Barta's bound for the XXZ model on a 10-site fragment of the triangular lattice

For 10 spins 1/2, H = Σ (−SᵢˣSⱼˣ − SᵢʸSⱼʸ + SᵢᶻSⱼᶻ) over 13 bonds: 1–2, 2–3, 2–4, 3–4, 3–5, 4–5, 5–6, 6–7, 6–8, 7–8, 7–9, 8–9, 9–10. Bound the lowest energy E with total Sᶻ = 0, and the step from E to the lowest energy with Sᶻ = 1.

Bounds are rounded outwards (lower ones down, upper ones up) unless marked “about”. Errors and the step's range come from the printed bounds.

Every exchange element is −1/2, though the graph has odd loops, so E ≥ min Hψ/ψ for any ψ > 0 on the 252 configurations with 5 spins down. If a counts antiparallel bonds, ψ = 1 has Hψ/ψ = 3.25 − a. As a is at most 11 and averages 13×2×5×5/(10×9) = 65/9, −7.75 ≤ E ≤ −3.972.

Take ψ = tᵃ with t = 1.23. Exchanging an antiparallel bond's spins adds −½t^(the change in a) to the diagonal energy. The worst configuration at each a:
a | configurations | down spins of the worst | Hψ/ψ
11 | 2 | {1,3,4,6,9} | −2.25 − ½(10t⁻² + t⁻⁴) ≥ −5.774
9 | 82 | {1,3,5,7,9} | −1.25 − ½(9) ≥ −5.750
7 | 120 | {2,3,4,7,9} | −0.25 − ½(4t² + 3) ≥ −4.776
5 | 40 | {1,2,6,7,8} | 0.75 − ½(t⁴ + 4t²) ≥ −3.421
3 | 6 | {1,6,7,8,9} | 1.75 − ½(t⁴ + 2t²) ≥ −0.908
1 | 2 | {1…5} | 2.75 − ½(t⁴) ≥ 1.605
So E ≥ −5.774.

For comparison, H is half the sum of the stars of 1 and 3 bonds around every site, with the minima −(1 + 2)/4 and −(3 + 2)/4, so E ≥ ½(−2×0.75 − 8×1.25) = −5.75.

The eigenvector certifies −5.02546 ≤ E ≤ −5.02545. Barta's and Rayleigh's bounds, each optimized, with parameters counted after symmetry and errors relative to that upper end:
  tᵃ (1 parameter): −5.751 (14%) and −4.899 (2.5%)
  a factor per bond (5 parameters): −5.418 (7.8%) and −4.946 (1.6%)
  + pairs at distance 2 (8 parameters): −5.113 (1.7%) and −5.015 (0.21%)
  + all pairs (13 parameters): −5.053 (0.55%) and −5.02464 (0.016%)
Rayleigh's best t is about 1.501, and at its unrounded value Barta's bound is about −6.3.

With 4 spins down, such functions give [−4.933, −4.88434]. So by them alone the step lies between −4.933 + 5.02464 = 0.09164 and −4.88434 + 5.053 = 0.16866. That sector's eigenvector certifies [−4.88458, −4.88457], and the two eigenvectors narrow the difference to [0.14087, 0.14089].